First hole band in a continuum model of twisted bilayer MoS₂ at 3.7°

Take a moiré period of 4.9 nm and a mass of 0.55 mₑ, rounded so that a wave p = (h, j), in reciprocal vectors 60° apart, costs 152|p|² = 152(h² + hj + j²) meV. Summing over g = (1, 0), (−1, 1), (0, −1), and with illustrative couplings, one valley's holes see −42 Σ cos(g·r + 108°) in layer 1 and −42 Σ cos(g·r − 108°) in layer 2. Tunnelling out of layer 2 multiplies by −13 Σ exp(iq·r), over q = (−1/3, −1/3), (2/3, −1/3), (−1/3, 2/3). Bloch vector k has p = k + G + K in layer 1 and k + G − K in layer 2, with K = (1/3, 1/3). G is any reciprocal vector. With bands E₁(k) ≤ E₂(k) ≤ …, bound the first one's width W and the gap Δ = min E₂ − max E₁, and test whether the band is topological.

Bounds not marked as approximate are rounded outwards (lower ones down, upper ones up), scaled squared distances up and margins down. Percentages and bounds on W and Δ come from the printed numbers.

The potential is at least −123.3 and the tunnelling at most 39 in norm, so H ≥ 152|p|² − 162.3. Using that on the waves beyond a cutoff, in the Schur complement, gives a lower matrix to set against Ritz's. At Γ and ±K, combine each wave with its turns by 120°, which takes (1, 0) to (−1, 1), and by 240°, weighted by 1, ωᵐ and ω²ᵐ, with ω = exp(2πi/3). H conserves this rotation index m, and the waves with |p|² ≤ 1/3 give these small matrices:

k | m | layer: diagonal entry | size of coupling | lowest level ≤ | with more waves
Γ | 0 | 1: 152/3 − 42 cos 108° ≈ 63.65; 2: 152/3 − 42 cos 108° ≈ 63.65 | 26 | 37.7 | [34.7, 34.8]
Γ | 1 | 1: 152/3 − 42 cos 228° ≈ 78.77; 2: 152/3 − 42 cos 228° ≈ 78.77 | 13 | 65.8 | [51.3, 51.4]
Γ | 2 | 1: 152/3 − 42 cos 348° ≈ 9.58; 2: 152/3 − 42 cos 348° ≈ 9.58 | 13 | −3.4 | [−10.6, −10.5]
K | 0 | 1: 152/3 − 42 cos 108° ≈ 63.65; 2: 0 | 13√3 | −7.1 | [−24.3, −24.2]
K | 1 | 1: 152/3 − 42 cos 348° ≈ 9.58 | – | 9.6 | [−3.9, −3.8]
K | 2 | 1: 152/3 − 42 cos 228° ≈ 78.77 | – | 78.8 | [63.9, 64.0]

Inversion with the layers swapped gives −K the levels of K, with the same m. In the whole zone |k| ≤ 1/√3, and one lower matrix serves for all levels below 5 if the omitted waves lie higher:

waves | omitted waves at least | upper − lower for E₁ and E₂ at the corners
24 | 152(√(13/3) − 1/√3)² − 162.3 ≈ 182 | up to about 2.3
42 | 152(√(19/3) − 1/√3)² − 162.3 ≈ 409 | up to about 0.071
72 | 152(√(31/3) − 1/√3)² − 162.3 ≈ 895 | up to about 0.00034

The symmetry k → −k, the rotations and a mirror with complex conjugation leave 1/12 of the zone, a triangle with corners Γ = (0, 0), M = (1/2, 0) and K = (1/3, 1/3). Cut it into cells, and let μ ≤ E₁ be the lower matrix's least eigenvalue. For any point c, μ − 152|k − c|² is concave in k, so its least value at the corners bounds the whole cell. With rounded entries, four triangles give E₁ ≥ −25.5:

corners | μ there | c | 152 × squared distance to c | least difference
Γ, M, (1/6, 1/6) | −10.6, −20.0, −17.5 | (0.31, 0) | 14.7, 5.5, 3.8 | −25.5
(1/6, 1/6), (1/3, 1/12), K | −17.5, −19.6, −24.3 | (0.31, 0.28) | 7.6, 5.3, 0.8 | −25.1
(1/3, 1/12), (5/12, 1/6), K | −19.6, −22.5, −24.3 | (0.33, 0.27) | 5.3, 1.5, 0.7 | −25.0
(1/3, 1/12), M, (5/12, 1/6) | −19.6, −20.0, −22.5 | (0.43, 0.15) | 3.1, 2.6, 0.1 | −22.7

From above, freeze each cell's lowest state at its centre. Its energy is convex in k, so the corners prove E₁ ≤ −6.6:

corners | frozen state's energy there
Γ, (1/4, 0), (1/12, 1/12) | −6.6, −12.5, −12.0
(1/12, 1/12), (1/4, 0), (1/6, 1/6) | −11.3, −14.1, −16.1
(1/6, 1/6), M, K | −15.1, −15.7, −22.0
(1/4, 0), M, (1/6, 1/6) | −14.0, −16.9, −15.0

E₂ is bounded from below like E₁, after adding to the lower matrix a large multiple of the projector on the centre's lowest state, which has rank one. Conversely, E₁ ≤ −24.2619 at K, E₁ ≥ −10.5401 at Γ and E₂ ≤ −9.4535 at M, so Δ ≤ 1.0866 and W ≥ 13.7218. The slack is the distance to that, as a share of it. Now bisect the worst cell repeatedly, each half keeping its parent's bound if that is better. Here the corner values and distances aren't rounded.

triangles, at most | min E₁ ≥ | max E₁ ≤ | min E₂ ≥ | W ≤ | slack | time
4 | −25.4 | −6.6 | −12.3 | 18.8 | 37% | 0.2 s
16 | −24.2695 | −10.5389 | −9.5068 | 13.7306 | 0.064% | 0.7 s
64 | −24.2695 | −10.5389 | −9.4538 | 13.7306 | 0.064% | 1.6 s

So 13.7218 ≤ W ≤ 13.7306 and 1.0851 ≤ Δ ≤ 1.0866 meV. The band is isolated, with Δ/W ≥ 0.079, and has m = 2, 0 and 0 at Γ, K and −K. Up to sign, their sum is the Chern number modulo 3, so it isn't zero.

As the bias (half of which is added to layer 1, and half taken from the last layer) varies from its 0 meV, these are the lowest state's m and the least margin by which it lies below the next:

bias | Γ | K | −K
0 | 2, by 14 | 0, by 20 | 0, by 20
5 | 2, by 15 | 0, by 25 | 0, by 15
15 | 2, by 20 | 0, by 34 | 0, by 6.3
40 | 2, by 42 | 0, by 58 | 1, by 16
80 | 2, by 55 | 0, by 97 | 1, by 43

So bands 1 and 2 touch at −K between 15 and 40.